Ground state of a quantum graph with two independent loops and eight Dirichlet ends

The wires are AB, AD, AJ, BC, CD, CE, DF, EG, FI, GH, HJ, IK, KL, BO, EO, FO, GO, HO, IO, JO, KO of length 1. On each, the Hamiltonian is −d²/dx². At an end marked O, ψ = 0. At the vertices A to L, ψ is continuous and its outgoing slopes add up to zero. Bound the lowest level λ₁.

Bounds are rounded outwards (lower ones down, upper ones up), and the tabulated energies are rounded up. Gaps come from the printed bounds.

The total length is 21, and cutting KL would isolate a part from O, so rearrangement onto an interval with one free end gives λ₁ ≥ π²/1764 ≥ 0.00559.

The torsion function w solves −w″ = 1. Its vertex values, named after the vertices, obey Σ(own − neighbour's)/ℓ = Σℓ/2, summed over a vertex's wires, of lengths ℓ:

6A − 2B − 2D − 2J = 3
−2A + 6B − 2C = 3
−2B + 6C − 2D − 2E = 3
−2A − 2C + 6D − 2F = 3
−2C + 6E − 2G = 3
−2D + 6F − 2I = 3
−2E + 6G − 2H = 3
−2G + 6H − 2J = 3
−2F + 6I − 2K = 3
−2A − 2H + 6J = 3
−2I + 6K − 2L = 3
−2K + 2L = 1

So (A, B, C, D, E, F, G, H, I, J, K, L) = (1959, 1604, 1959, 2059, 1320, 1365, 1107, 1107, 1142, 1320, 1167, 1465)/596.

wire | ℓ | w, with x from the first end | maximum | ∫w | ∫w²
AB | 1 | 1959/596 − 57x/596 − x²/2 | 3.287 at A | 3.0724 | 9.471
AD | 1 | 1959/596 + 199x/298 − x²/2 | 3.510 at x = 199/298 | 3.4541 | 11.935
AJ | 1 | 1959/596 − 341x/596 − x²/2 | 3.287 at A | 2.8342 | 8.130
BC | 1 | 401/149 + 653x/596 − x²/2 | 3.287 at C | 3.0724 | 9.471
CD | 1 | 1959/596 + 199x/298 − x²/2 | 3.510 at x = 199/298 | 3.4541 | 11.935
CE | 1 | 1959/596 − 341x/596 − x²/2 | 3.287 at C | 2.8342 | 8.130
DF | 1 | 2059/596 − 99x/149 − x²/2 | 3.455 at D | 2.9558 | 8.851
EG | 1 | 330/149 + 85x/596 − x²/2 | 2.225 at x = 85/596 | 2.1194 | 4.504
FI | 1 | 1365/596 + 75x/596 − x²/2 | 2.298 at x = 75/596 | 2.1865 | 4.794
GH | 1 | 1107/596 + x/2 − x²/2 | 1.982 at x = 1/2 | 1.9407 | 3.768
HJ | 1 | 1107/596 + 511x/596 − x²/2 | 2.225 at x = 511/596 | 2.1194 | 4.504
IK | 1 | 571/298 + 323x/596 − x²/2 | 2.063 at x = 323/596 | 2.0204 | 4.084
KL | 1 | 1167/596 + x − x²/2 | 2.458 at L | 2.2914 | 5.273
BO | 1 | 401/149 − 653x/298 − x²/2 | 2.691 at B | 1.4290 | 2.647
EO | 1 | 330/149 − 511x/298 − x²/2 | 2.215 at E | 1.1907 | 1.828
FO | 1 | 1365/596 − 1067x/596 − x²/2 | 2.290 at F | 1.2285 | 1.948
GO | 1 | 1107/596 − 809x/596 − x²/2 | 1.857 at G | 1.0120 | 1.313
HO | 1 | 1107/596 − 809x/596 − x²/2 | 1.857 at H | 1.0120 | 1.313
IO | 1 | 571/298 − 211x/149 − x²/2 | 1.916 at I | 1.0414 | 1.392
JO | 1 | 330/149 − 511x/298 − x²/2 | 2.215 at J | 1.1907 | 1.828
KO | 1 | 1167/596 − 869x/596 − x²/2 | 1.958 at K | 1.0624 | 1.449

For a positive function, the least value of −w″/w is a lower bound (Barta), so λ₁ ≥ 1/max w ≥ 0.2849. As a trial state, w gives λ₁ ≤ ∫w/∫w² ≈ 43.522/108.57, at most 0.4009.

Grounding one more vertex (ψ = 0 there) gives a lowest level of at most λ₂. The new torsion function peaks at 2.324 for A, 2.372 for B, 2.324 for C, 57/26 for D, 2.953 for E, 2.690 for F, 3.239 for G, 3.239 for H, 3.199 for I, 2.953 for J, 3.383 for K and 3.448 for L. With D grounded it has A = 3/2, B = 3/2, C = 3/2, E = 3/2, F = 25/26, G = 3/2, H = 3/2, I = 18/13, J = 3/2, K = 22/13, L = 57/26 and peaks at L, so Barta gives λ₂ ≥ 0.456.

With more digits, the energy of w is 43.5218/108.566 ≈ 0.40088, and its variance is 21/108.566 − 0.40088² ≈ 0.03273. Temple's bound is 0.40088 − 0.03273/(0.456 − 0.40088), which leaves nothing. Each further step solves −v″ = w and replaces w by v. The table gives its energy and variance, and Temple's bound both with λ₂ ≥ 0.456 and with λ₂ ≥ 0.655, which an exact count of levels proves.

step | upper | variance | lower, with 0.456 | with 0.655 | smaller gap/upper | time so far
1 | 0.4009 | 0.03273 | no bound | 0.2720 | 32% | <1 ms
2 | 0.38605 | 0.001474 | 0.3649 | 0.3805 | 1.4% | 3 ms
3 | 0.38365 | 0.000294 | 0.3795 | 0.3825 | 0.30% | 6 ms
4 | 0.38306 | 7.8×10⁻⁵ | 0.38199 | 0.38277 | 0.076% | 9 ms